The Hartree–Fock weight in AlF₂, from energy moments

AlF₂ lies in the yz plane, with z pointing from Al along the bisector of its two equal bonds. It has Al–F = 1.66 Å and ∠FAlF = 120°. Ĥ is the Coulomb Hamiltonian of 17 electrons (14 more are frozen) in 11 orbitals: 5a₁² 3b₂² 6a₁² 4b₂² 7a₁² 2b₁² 1a₂² 5b₂² 8a₁¹ of Hartree–Fock (ROHF) in cc-pVDZ, and the lowest 2 of the 3 virtual combinations closest to the STO-3G space. Its rounded integrals define a finite-basis problem, not the continuum one. Energies are in mEh, with totals counted from E(ROHF) = −440.913 Eh. The spin-averaged Fock levels are 5a₁ −1554 (91% on F), 3b₂ −1547 (92% on F), 6a₁ −695 (85% on F), 4b₂ −657 (91% on F), 7a₁ −638 (95% on F), 2b₁ −633 (92% on F), 1a₂ −620 (100% on F), 5b₂ −615 (100% on F), 8a₁ −170 (92% on Al), 3b₁ 200 (92% on Al) and 9a₁ 387 (80% on Al). Percentages are uncertified weights of orbitals on sets of like atoms and, below, of vectors in excitations i → a of the ROHF determinant (only the largest are listed).

ψ is the lowest of 1391 ²A₁ states (in C₂v), with energy E₀. Bound w = |⟨Φ|ψ⟩|², for the ROHF determinant Φ, from its Lanczos coefficients a_k (diagonal) and b_k, which encode its energy moments, and a sharp floor under the second level. Bounds are rounded outwards. Widths are taken from the printed bounds; other table entries, intermediate steps and diagnostics use unrounded values.

As exceptions, (V/D)², the share of the variance and the share of the slack come from the printed numbers.

The second ²A₁ level (84% 7a₁ → 8a₁), rounded down, is β = 334. A verified Cholesky factorization of Ĥ − β plus a rank-one term proves that only ψ lies below it (this step needs the whole matrix, and is not timed below). So w is Φ's whole weight below 334. These are the heaviest excitations in ψ, each with the norm V and mean energy D of its part of ĤΦ, and the first-order weight (V/D)² (all uncertified):
excitation | coupling V | energy D | (V/D)² | weight in ψ
2b₁ → 3b₁ | 11 | 590 | 0.00035 | 0.0012
6a₁ 2b₁ → 3b₁ 9a₁ | 49 | 1519 | 0.0010 | 0.00089
1a₂ 5b₂ → 3b₁ 9a₁ | 41 | 1426 | 0.00083 | 0.00075
4b₂ 1a₂ → 3b₁ 9a₁ | 40 | 1454 | 0.00076 | 0.00073
6a₁ 8a₁ → 3b₁² | 20 | 885 | 0.00051 | 0.00069

Their V² make up 25% of the variance, b₁² = 156.05². With a₁ = 0, Cantelli's inequality gives w ≥ 334²/(334² + 156.05²) ≈ 0.820. Next, a₂ = 2104.44, so the Ritz values are 1052.22 ∓ √(1052.22² + 156.05²) = −11.51 and 2115.95. As E₀ is below the first, averaging (Ĥ − 2115.95)² in Φ gives w ≤ (156.05² + 2115.95²)/2127.46² ≈ 0.995 (Gauss). For the other side, the pivots of the Lanczos matrix minus β start from d₁ = −334, with d₂ = 2104.44 − 334 + 156.05²/334 = 1843.3. Closing the chain with a* = β + b₂²/d₂ = 334 + 909.00²/1843.3 = 782.3 makes β an eigenvalue, with the levels −22.1, 334 and 2574.8 (Gauss–Radau) and the lowest eigenvector (1, −0.1419, 0.1604). No spectrum with these moments has less weight below β (Chebyshev–Markov–Stieltjes), so w ≥ 1/(1 + 0.1419² + 0.1604²) ≈ 0.956.

Repeating this for 10 steps (18 ms to find a_k and b_k), the lowest levels also enclose E₀ (Lehmann, Ritz). The last column uses the uncertified w = 0.98864:
k | a_k | b_k | d_k | a* | E₀ ≥ | E₀ ≤ | w ≥ | w ≤ | width/(1 − w)
1 | 0 | 156 | −334 | 261 | −73.0 | 0 | 0.820 | 1 | 16
2 | 2104 | 909 | 1843 | 782 | −22.2 | −11.5 | 0.956 | 0.995 | 3.4
3 | 2936 | 1434 | 2154 | 1289 | −16.1 | −13.2 | 0.979 | 0.993 | 1.2
4 | 3658 | 2255 | 2369 | 2480 | −15.0 | −13.7 | 0.9847 | 0.9911 | 0.56
5 | 4560 | 2287 | 2079 | 2850 | −14.62 | −14.04 | 0.9863 | 0.9900 | 0.33
6 | 5655 | 2299 | 2805 | 2219 | −14.45 | −14.19 | 0.9874 | 0.9893 | 0.17
7 | 5659 | 2665 | 3440 | 2399 | −14.36 | −14.24 | 0.98810 | 0.98901 | 0.080
8 | 5026 | 2305 | 2627 | 2356 | −14.317 | −14.269 | 0.98840 | 0.98885 | 0.040
9 | 4710 | 2489 | 2354 | 2966 | −14.305 | −14.281 | 0.98851 | 0.98876 | 0.022
10 | 5426 | 2245 | 2460 | 2383 | −14.299 | −14.288 | 0.98857 | 0.98870 | 0.011

At k = 3, 69% of the slack is in the lower bound, whose spectrum puts 0.015 at 334. The true second level has 0.00031, and the heaviest excited levels have 0.00063 at 392 (76% 6a₁ → 8a₁), 0.0019 at 487 (71% 2b₁ → 3b₁) and 0.0013 at 753 (81% 6a₁ → 9a₁), uncertified. Lowering β to 160 or 55 would leave w ≥ 0.951 or 0.794. Knowing E₀ = −14.29 would give Eckart's w ≥ 334/348.29 ≈ 0.958, and Gordon's w ≤ 1/(1 + (14.29/156.05)²) ≈ 0.992, and then [0.9841, 0.9900] at k = 2, [0.9873, 0.9892] at k = 3 and [0.98800, 0.98884] at k = 4.

Varying ∠FAlF, with new orbitals each time:
∠FAlF | b₁ | a₂ | b₂ | β | w ≥ (Cantelli) | w at k = 2 | w later | heaviest excitation
120° | 156 | 2104 | 909 | 334 | 0.820 | [0.956, 0.995] | [0.9863, 0.9900] at k = 5 | 0.12% 2b₁ → 3b₁
140° | 146 | 1958 | 891 | 319 | 0.827 | [0.954, 0.995] | [0.9853, 0.9896] at k = 5 | 0.13% 2b₁ → 3b₁
160° | 134 | 1783 | 874 | 223 | 0.735 | [0.923, 0.995] | [0.9836, 0.9878] at k = 6 | 0.16% 2b₁ → 3b₁